Handy–Bessis bounds for a symmetric top in the potential −8 cos θ − 2 cos²θ − 40 cos⁴θ, with M = 3 and K = 2

A symmetric top, whose axis is at an angle θ to a field, has H = J² + V with V = −8 cos θ − 2 cos²θ − 40 cos⁴θ. Energies are in units of the rotational constant B, and leave out the constant (A − B)K². The angular momentum is M = 3 about the field and K = 2 about the axis, and J is not truncated. Bound the lowest level of this sector, E₀.

Bounds, including derived ones, are rounded outwards (lower ones down, upper ones up). Widths and widening factors come from the printed numbers, and keep two significant digits.

Let z = cos θ, with a prime for d/dz. The lowest state has no node, so μₜ = ∫zᵗ Gψ dz, with G = (1 − z)^(1/2) (1 + z)^(5/2), are the moments of a positive measure. For a test function Gh, (H − E)Gh = GR with
  R = (z² − 1)h″ + (8z − 4)h′ + (−40z⁴ − 2z² − 8z + 12 − E)h.
At E = E₀, ∫GRψ dz = 0. Taking h = zᵗ gives
  −40μₜ₊₄ − 2μₜ₊₂ − 8μₜ₊₁ + [(t + 3)(t + 4) − E]μₜ − 4tμₜ₋₁ − t(t − 1)μₜ₋₂ = 0
With μ₀ = 1, in terms of E, μ₁, μ₂ and μ₃,
  μ₄ = 0.3 − 0.025E − 0.2μ₁ − 0.05μ₂
  μ₅ = −0.1 + 0.5μ₁ − 0.025Eμ₁ − 0.2μ₂ − 0.05μ₃
  μ₆ = (−52 + E − 152μ₁ + 602μ₂ − 20Eμ₂ − 160μ₃)/800
  μ₇ = (−44 + 4E − 108μ₁ + Eμ₁ − 224μ₂ + 842μ₃ − 20Eμ₃)/800

Their Hankel matrix must be positive, also when weighted by 1 − z². For instance,
  μ₂μ₄ − μ₃² = 0.3μ₂ − 0.025Eμ₂ − 0.2μ₁μ₂ − 0.05μ₂² − μ₃² ≥ 0
Where that fails, some h has R > 0, which the integral above forbids at E₀. At E = −16,
  h = z⁴ − 2z³ + 1.6z² − 0.6z + 0.106
  h′ = 4z³ − 6z² + 3.2z − 0.6
  h″ = 12z² − 12z + 3.2
  R = −40z⁸ + 80z⁷ − 66z⁶ + 20z⁵ + 80.56z⁴ − 143.6z³ + 90.188z² − 23.248z + 2.168
R is positive for −1 < z < 1, with minimum 0.043 at z ≈ 0.735. As h > 0 too, the local energy E + R/h exceeds E, and E₀ > −16 (Barta).
At E = −11.76,
  h = z⁸ − 3z⁷ + 4z⁶ − 3z⁵ + 1.54z⁴ − 0.61z³ + 0.227z² − 0.057z + 0.01081
  h′ = 8z⁷ − 21z⁶ + 24z⁵ − 15z⁴ + 6.16z³ − 1.83z² + 0.454z − 0.057
  h″ = 56z⁶ − 126z⁵ + 120z⁴ − 60z³ + 18.48z² − 3.66z + 0.454
  R = −40z¹² + 120z¹¹ − 162z¹⁰ + 118z⁹ + 98.16z⁸ − 398.88z⁷ + 446.88z⁶ − 230.1z⁵ + 48.344z⁴ + 0.8644z³ − 1.2461z² − 0.0528z + 0.0308456
R is positive for −1 < z < 1, with minimum 1.8×10⁻⁴ at z ≈ 0.587. Also h > 0, so E₀ > −11.76.
At E = −6,
  h = −z⁴ − 20z³ + 30z² − 18z + 4.2
  h′ = −4z³ − 60z² + 60z − 18
  h″ = −12z² − 120z + 60
  R = 40z⁸ + 800z⁷ − 1198z⁶ + 768z⁵ − 130z⁴ − 1148z³ + 1467.6z² − 621.6z + 87.6
R is positive for −1 < z < 1, with minimum 0.62 at z ≈ 0.792. Here h changes sign at z ≈ 0.538. Kept only where h < 0, so that hR < 0, the test function is a trial state of energy below E, so E₀ < −6.
At E = −11.45,
  h = −z⁸ + 3z⁶ − 4z⁵ + 2z⁴ − 0.65z³ + 0.16z² − 0.1z + 0.0113
  h′ = −8z⁷ + 18z⁵ − 20z⁴ + 8z³ − 1.95z² + 0.32z − 0.1
  h″ = −56z⁶ + 90z⁴ − 80z³ + 24z² − 3.9z + 0.32
  R = 40z¹² − 118z¹⁰ + 168z⁹ − 229.45z⁸ + 42z⁷ + 381.95z⁶ − 416.5z⁵ + 129.328z⁴ + 12.1775z³ − 8.7906z² − 0.6154z + 0.344985
R is positive for −1 < z < 1, with minimum 0.0015 at z ≈ 0.695. Here h changes sign at z ≈ 0.130, so E₀ < −11.45.
The table has the best bounds found as more moments are used, each with an exactly checked h. Diagonalization guides the search for E. The interval's width is relative to the first excitation energy in this sector, E₁ − E₀ ≈ 20.4.

moments up to | matrix size | E₀ | width | seconds
z⁴ | 3 | [−39, 15] | 2.6 | 0.03
z⁶ | 4 | [−22, 6] | 1.4 | 0.03
z⁸ | 5 | [−14.9, −7.5] | 0.36 | 0.05
z¹⁰ | 6 | [−12.3, −10.9] | 0.069 | 0.04
z¹² | 7 | [−11.72, −11.49] | 0.011 | 0.05
z¹⁴ | 8 | [−11.622, −11.593] | 0.0014 | 0.07
z¹⁶ | 9 | [−11.6097, −11.6063] | 1.7×10⁻⁴ | 0.07
z²⁰ | 11 | [−11.608087, −11.608056] | 1.5×10⁻⁶ | 0.1
z²⁴ | 13 | [−11.6080720, −11.6080718] | 9.8×10⁻⁹ | 0.2

With moments up to z¹⁰: leaving out the matrix weighted by 1 − z² widens the interval to [−493, −5], by a factor of 350.

Perturbation theory about the free top multiplies its lowest state by 1 + h₁ + h₂ + …, with
  h₁ = (238z + 103z² + 48z³ + 90z⁴)/99
  h₂ = (3280642792z + 6499549168z² + 5363910972z³ + 3172816395z⁴ + 4739127624z⁵ + 1815036300z⁶ + 611582400z⁷ + 624323700z⁸)/2060268210
Its partial sums, of the terms as rounded, compare with the best bounds on E₀ as follows.

order | energy term | sum | (sum − nearer bound)/(E₁ − E₀)
0 and 1 | 10/33 ≈ 0.303 | 0.303 | 0.58
2 | ≈ −12.679 | −12.376 | −0.038
3 | ≈ −6.947 | −19.323 | −0.38
4 | ≈ 6.196 | −13.127 | −0.074
5 | ≈ 14.111 | 0.984 | 0.62
6 | ≈ −2.466 | −1.482 | 0.50

Let E* be the lowest level for M = 4. With test functions (1 − z) (1 + z)³ h,
  R = (z² − 1)h″ + (10z − 4)h′ + (−40z⁴ − 2z² − 8z + 20 − E)h
  −40μₜ₊₄ − 2μₜ₊₂ − 8μₜ₊₁ + [(t + 4)(t + 5) − E]μₜ − 4tμₜ₋₁ − t(t − 1)μₜ₋₂ = 0
  μ₄ = 0.5 − 0.025E − 0.2μ₁ − 0.05μ₂
  μ₅ = −0.1 + 0.75μ₁ − 0.025Eμ₁ − 0.2μ₂ − 0.05μ₃
  μ₆ = (−60 + E − 152μ₁ + 842μ₂ − 20Eμ₂ − 160μ₃)/800
At E = −1,
  h = z⁴ − 2z³ + 1.7z² − 0.71z + 0.15
  h′ = 4z³ − 6z² + 3.4z − 0.71
  h″ = 12z² − 12z + 3.4
  R = −40z⁸ + 80z⁷ − 70z⁶ + 24.4z⁵ + 79.6z⁴ − 142.18z³ + 90.48z² − 24.81z + 2.59
R is positive for −1 < z < 1, with minimum 0.047 at z ≈ 0.680. Also h > 0, so E* > −1.
At E = 6,
  h = −z⁶ − 10z⁵ + 10z⁴ − 5z³ − 0.8z − 0.07
  h′ = −6z⁵ − 50z⁴ + 40z³ − 15z² − 0.8
  h″ = −30z⁴ − 200z³ + 120z² − 30z
  R = 40z¹⁰ + 400z⁹ − 398z⁸ + 228z⁷ − 44z⁶ − 854z⁵ + 932.8z⁴ − 208.4z³ − 53.46z² + 11.36z + 2.22
R is positive for −1 < z < 1, with minimum 0.046 at z ≈ 0.408. Here h changes sign at z ≈ −0.0832, so E* < 6.
Moments up to z²⁴ put E* in [4.9604809, 4.9604812], and E* − E₀ in [16.5685527, 16.5685532].